Ground-state bootstrap of an anharmonic well in a magnetic field

A spinless particle of unit mass and charge moves in ℝ², with ħ = 1, in a uniform field B = 2 across the plane. H = ½(p − A)² + V, with A = ½B(−y, x) and
  V = −0.5x² + 0.1x⁴ + 0.25y⁴ + 0.5x²y² − xy².
Bound the ground energy E₀ on both sides.

Bounds, including those on V and trial energies, are rounded outwards (lower ones down, upper ones up). Widths, growth factors and percentages come from the printed numbers, and keep two significant digits.

Expanded,
  H = 0.5p_x² + 0.5p_y² − xp_y + yp_x + 0.1x⁴ + 0.5x²y² + 0.25y⁴ − xy² + 0.5y².
Means are averaged over the symmetry y → −y with complex conjugation. The equations of motion are
  i[H, x] = p_x + y
  i[H, y] = p_y − x
  i[H, p_x] = p_y − 0.4x³ − xy² + y²
  i[H, p_y] = −p_x − x²y − y³ + 2xy − y
and stationarity gives
  O = y: ⟨p_y⟩ − ⟨x⟩ = 0
  O = p_x: ⟨p_y⟩ − 0.4⟨x³⟩ − ⟨xy²⟩ + ⟨y²⟩ = 0
  O = xy: ⟨xp_y⟩ + ⟨yp_x⟩ − ⟨x²⟩ + ⟨y²⟩ = 0
  O = xp_x: ⟨p_x²⟩ + ⟨xp_y⟩ + ⟨yp_x⟩ − 0.4⟨x⁴⟩ − ⟨x²y²⟩ + ⟨xy²⟩ = 0
  O = yp_y: ⟨p_y²⟩ − ⟨xp_y⟩ − ⟨yp_x⟩ − ⟨x²y²⟩ − ⟨y⁴⟩ + 2⟨xy²⟩ − ⟨y²⟩ = 0
No operator lowers the ground energy, so ⟨O†[H, O]⟩ ≥ 0:
  O = x − iy: −⟨xp_y⟩ + ⟨yp_x⟩ + ⟨x²⟩ + ⟨y²⟩ + 1 ≥ 0
  O = p_x + ip_y: −⟨p_x²⟩ − ⟨p_y²⟩ + 0.4⟨x³p_y⟩ − ⟨x²yp_x⟩ + ⟨xy²p_y⟩ − ⟨y³p_x⟩ + 2⟨xyp_x⟩ − ⟨y²p_y⟩ − ⟨yp_x⟩ + 1.1⟨x²⟩ + 2⟨y²⟩ − ⟨x⟩ + 0.5 ≥ 0
  O = p_x − ip_y: ⟨p_x²⟩ + ⟨p_y²⟩ − 0.4⟨x³p_y⟩ + ⟨x²yp_x⟩ − ⟨xy²p_y⟩ + ⟨y³p_x⟩ − 2⟨xyp_x⟩ + ⟨y²p_y⟩ + ⟨yp_x⟩ + 1.1⟨x²⟩ + 2⟨y²⟩ − ⟨x⟩ + 0.5 ≥ 0
  O = p_x − ix: −⟨p_x²⟩ + ⟨xp_y⟩ − ⟨yp_x⟩ − 0.4⟨x⁴⟩ − ⟨x²y²⟩ + ⟨xy²⟩ + 0.6⟨x²⟩ + 0.5⟨y²⟩ + 0.5 ≥ 0
  O = p_y − iy: −⟨p_y²⟩ + ⟨xp_y⟩ − ⟨yp_x⟩ − ⟨x²y²⟩ − ⟨y⁴⟩ + 2⟨xy²⟩ + 0.5⟨x²⟩ + 0.5⟨y²⟩ − ⟨x⟩ + 1 ≥ 0
Products of x and p are Weyl-ordered.

The lowest Landau level and V ≥ −0.773, which a sum of squares proves, give E₀ ≥ 0.227. With mixed moments, H equals 0.42 + v†Gv, where the positive pivots of G's Gaussian elimination show that it is a sum of squares:
  v = (p_y, ip_x, y², ixy, x², iy, x, 1), G = [0.5, −0.41, 0, 0.206, 0, −0.746, −0.5, 0; −0.41, 0.5, 0.102, 0, 0.122, 0.5, 0.434, −0.319; 0, 0.102, 0.25, 0.104, 0.116, −0.069, −0.067, −0.352; 0.206, 0, 0.104, 0.268, 0.125, −0.433, −0.181, −0.327; 0, 0.122, 0.116, 0.125, 0.1, −0.082, 0, −0.271; −0.746, 0.5, −0.069, −0.433, −0.082, 1.204, 0.729, 0.215; −0.5, 0.434, −0.067, −0.181, 0, 0.729, 0.542, 0.019; 0, −0.319, −0.352, −0.327, −0.271, 0.215, 0.019, 0.76], pivots ≈ 0.50, 0.16, 0.19, 0.0089, 5.1×10⁻⁴, 0.0022, 0.0022, 0.010
So E₀ ≥ 0.42.

By themselves, squares O†O with O above weight 2 add nothing, since their leading terms can't cancel. They count in the rows that impose both ⟨O†O⟩ ≥ 0 and ⟨O†[H, O]⟩ ≥ 0. The weights are 1 for x and y and 2 for each momentum. The table has the least and greatest ⟨H⟩ that the constraints allow, for all O up to a weight, from exactly checked semidefinite duals. The width between them is relative to E₀ − min V ≈ 1.43.

constraints | free moments | lower | upper | width | seconds
squares only | 16 | 0.43 | none | — | 0.02
both, weight 2 | 13 | 0.43 | 1.14 | 0.50 | 0.04
both, weight 3 | 27 | 0.6566 | 0.86 | 0.14 | 0.1
both, weight 4 | 43 | 0.661100 | 0.6626 | 0.0010 | 0.5
both, weight 5 | 70 | 0.66112801 | 0.6611338 | 4.0×10⁻⁶ | 2
both, weight 6 | 99 | 0.66112810 | 0.66112811 | 7.0×10⁻⁹ | 12

A trial state with 46 oscillator states a mode gives E₀ ≤ 0.66112811. With constraints left out at weight 4, each bound's distance from the opposite end of the best interval, [0.66112810, 0.66112811], grows by the factor in brackets:

restriction | lower | upper
momenta appear in no product | 0.623 (×1400) | 1.12 (×310)
no product of two momenta | 0.66087 (×9.2) | 0.718 (×39)
no O above weight 2 mixes variables | 0.6559 (×190) | 0.735 (×50)
⟨O†[H, O]⟩ ≥ 0 only to weight 3, stationarity kept | 0.6573 (×140) | 0.86 (×140)
⟨O†O⟩ only to weight 3 | 0.6595 (×58) | 0.80 (×94)

With ⟨H⟩ at most the trial state's energy, the constraints bound other means, beside uncertified values.

mean of | certified at weight 4 | an optimum with squares only
L = xp_y − yp_x | [1.4738, 1.4770] | 1.74
x² + y² | [2.2031, 2.2056] | 2.55
x | [1.1970, 1.1985] | 1.06
x² − y² | [1.27070, 1.27168] | 0.69
(x² + y²)² | [6.9439, 6.9533] | 7.82

The trial states (x + iy)ᵐ exp(−(x² + y²)/4v) have energies
  m = 0: 0.25/v + 0.5v + 1.55v² ≤ 1.072 at v = 0.38
  m = 1: 0.5/v − 1 + v + 4.65v² ≤ 1.349 at v = 0.34
At B = 0, weight 4 and a trial state put the ground energy in [0.22686, 0.22717], so the diamagnetic shift is in [0.433958, 0.434269]. Keeping the zero-field state adds B²⟨x² + y²⟩/8 ≈ 1.059, which is 140% above the shift's upper bound. In other fields, at weight 4:

B | E₀ | ⟨xp_y − yp_x⟩
1 | [0.3518, 0.3562] | [0.587, 0.601]
3 | [1.0579, 1.0606] | [2.594, 2.606]
4 | [1.496, 1.585] | [3.37, 3.83]